Glauber dynamics of the three-state Potts model on the honeycomb bilayer

Every site of the honeycomb bilayer (each site has 3 in-plane bonds and 1 interlayer bond) has a colour a, b or c. A configuration's weight has a factor 3/2 per in-plane bond with equal colours and 1/3 per interlayer bond with equal colours. At rate 1 each site is redrawn given the rest. Bound the generator's least nonzero decay rate Δ, for all large periodic systems whose sides are multiples of 6 cells.

All bounds and ranges are rounded outwards (lower limits down, upper ones up). The percentage width comes from the printed bounds.

Dobrushin's bound. A one-site difference between two coupled copies heals at rate 1. It spreads to a neighbour no faster than its influence, the total variation by which it changes that neighbour's law. So Δ ≥ 1 − Σ influence. Throughout, outside neighbours are treated as independent, even if shared or adjacent, which only adds cases. A site's law, as one neighbour (the partner) changes, with one row for each value of its odds, up to symmetry:
other neighbours | odds a:b:c without the partner | odds if the partner is a, b, c | influence
in-plane bond:
in-plane ab, interlayer c | 9:9:2 | 27:18:4, 18:27:4, 3:3:1 | 9/49
in-plane ab, interlayer a | 1:3:2 | 3:6:4, 2:9:4, 1:3:3 | 6/35
in-plane aa, interlayer b | 27:4:12 | 81:8:24, 9:2:4, 27:4:18 | 918/5537
in-plane aa, interlayer a | 3:4:4 | 9:8:8, 3:6:4, 3:4:6 | 2/13
interlayer bond:
in-plane abc | 1:1:1 | 1:3:3, 3:1:3, 3:3:1 | 2/7
in-plane aab | 9:6:4 | 3:6:4, 9:2:4, 27:18:4 | 24/65
in-plane aaa | 27:8:8 | 9:8:8, 81:8:24, 81:24:8 | 1008/2825
Here 1 − (3·9/49 + 1·24/65) gives Δ ≥ 0.0797.

Pairs. Minus the generator is a sum H of projectors hₓ = 1 − (conditional average over site x), which commute unless adjacent, so H² ≥ H + Σ{h,h′} over bonds. Also {h,h′} ≥ −c(h + h′), with c the two sites' maximal correlation given the rest. The largest distinct values:
bond | their odds without each other | joint weights | c²
in-plane | 3:4:4, 2:9:9 | [[9,27,27], [8,54,36], [8,36,54]] | 18/637
in-plane | 27:4:12, 9:2:9 | [[243,36,162], [24,8,24], [72,16,108]] | 0.0295
in-plane | 1:3:2, 2:9:9 | [[6,18,18], [12,81,54], [8,36,54]] | 0.0306
in-plane | 9:9:2, 9:9:2 | [[81,54,12], [54,81,12], [12,12,4]] | 81/2401
interlayer | 27:8:8, 27:8:8 | [[729,648,648], [648,64,192], [648,192,64]] | 0.12732
interlayer | 27:8:8, 9:6:4 | [[243,486,324], [216,48,96], [216,144,32]] | 0.12403
interlayer | 9:6:4, 9:6:4 | [[81,162,108], [162,36,72], [108,72,16]] | 0.12787
interlayer | 9:6:4, 6:9:4 | [[54,243,108], [108,54,72], [72,108,16]] | 0.11991
So c ≤ 9/49 on in-plane bonds and 0.3576 on interlayer bonds. Then 1 − (3·9/49 + 1·0.3576) gives Δ ≥ 0.0913.

Clusters. A semidefinite program shares the products in H² among the connected sets of k sites, so that each set's Σb{h,h′} + Σah is ≥ 0 for every boundary. Then Δ ≥ 1 − Σa, summed over the sets that contain a site.
k | shapes | boundary cases | Δ ≥ (each a constant) | Δ ≥ (each a depends on the neighbours) | unknowns in the latter | seconds
2 | 2 | 226 | 0.0913 | 0.193 | 84 | 0.4

Upper bound. Δ ≤ ⟨H²⟩/⟨H⟩ for any test function. Take Σεₓuₓ, with u = 1, 0, 0 on a, b, c and ε changing sign across interlayer bonds only. With dₓ = hₓuₓ, the ratio is 1 + 2Σ_bonds Re(ε*ε′)⟨dd′⟩/Σ_sites |ε|²⟨d²⟩. Each average lies between its extremes over all boundary conditions of a surrounding patch:
patch | ⟨d²⟩ | ⟨dd′⟩ in-plane | ⟨dd′⟩ interlayer | Δ ≤
8 sites (0.06 s) | 0.161 to 0.211 | −0.0308 to −0.0141 | 0.0443 to 0.0566 | 0.590
10 sites (0.1 s) | 0.163 to 0.21 | −0.0295 to −0.0167 | 0.0452 to 0.0558 | 0.547
12 sites (0.4 s) | 0.164 to 0.208 | −0.0284 to −0.0196 | 0.046 to 0.055 | 0.497
Per cell, the last is 1 + (−12·0.0196 − 4·0.046)/(4·0.208). So 0.193 ≤ Δ ≤ 0.497, a width of 61% of the upper bound.